A Delsarte–Yudin test of an eigenspace embedding of the point graph of a generalized quadrangle of order (5, 5) as a ground state of 1/r² on S⁸⁹

N = 156 classical particles lie on the unit sphere in ℝ⁹⁰, and r is the chord between two. The energy E sums 1/r² over all 12090 pairs, and E₀ is its minimum. The candidate is the vertices of the point graph of a generalized quadrangle of order (5, 5), which is distance-regular with intersection array {30, 25; 1, 6}, projected on the eigenspace 4 of its adjacency matrix and normalized.

Bounds are rounded outwards (lower ones down, upper ones up). Unlike other decimals, differences from a bound (also as percentages) use its printed value.

A vertex has 30, 125 others at graph distances 1, 2. The eigenvalue equation for the inner products t_i at distance i reads 30t₁ = 4, 1 + 4t₁ + 25t₂ = 4t₁, so they are 2/15, −1/25. Their squares sum to 26/15 over all vertices, which confirms the dimension 156/(26/15) = 90.

With t = x·y = 1 − r²/2, a pair has f(t) = 1/(2 − 2t). The zonal polynomials of S⁸⁹ are P₁ = t, P₂ = (90t² − 1)/89, P₃ = (92t³ − 3t)/89, … Decimals are calculated from unrounded values, and then rounded.
t | partners n | f | P₂ | P₃
−1/25 | 125 | 25/52 | −107/11125 | 1783/1390625
2/15 | 30 | 15/26 | 3/445 | −614/300375
So E/N = ½ Σ n f = 4025/104. The candidate's structure factors S_k = 1 + Σ n P_k are S₁ = 0, S₂ = 0, S₃ = 110032/100125, so it's a 2-design. Any configuration's S_k are sums of squares, and for h = Σ c_k P_k,
2E/N = 156c₀ − h(1) + Σ n (f − h) + Σ_(k≥1) c_k S_k.
A bound needs h ≤ f and c₁, c₂, … ≥ 0.

Interpolating f at its own −1/25, −1/25, 2/15, 2/15 gives Newton coefficients 25/52, 625/1352, 9375/17576, 140625/228488, and h = 0.505544 + 0.519439 P₁ + 0.495011 P₂ + 0.59539 P₃. It proves E₀/N ≥ 38.374, and misses the candidate by (c₃S₃)/2 ≈ 0.33.

In an ideal 2-design, the 155 partners would have Σt = −1, Σt² = 11/15. Radau quadrature puts them at −1 and the root of 1155t + 2, that is at −1, −0.0017, with weights 0.73, 154.27. Let h touch f nearby. The divided differences of f at −1, 0, 0 are
order 0: 1/4, 1/2, 1/2
order 1: 1/4, 1/2
order 2: 1/4
Newton's products expand as
t + 1 = 1 + P₁
(t + 1)t = 1/90 + P₁ + (89/90) P₂
So h = 181/360 + (1/2) P₁ + (89/360) P₂. The slack f − h = (1/4)(t + 1)t²/(1 − t) is nonnegative on [−1, 1). Hence E₀/N ≥ (156c₀ − h(1))/2 = (156 × 181/360 − 5/4)/2, and
38.591 ≤ E₀/N ≤ 38.702.

These bounds differ by 0.111, which is 23% of the 0.493 saved over random positions. Of the slack, 20.9% comes from t = −1/25 and 79.1% from t = 2/15.

Lower degrees give 38.50 (degree 1, contacts at −0.006).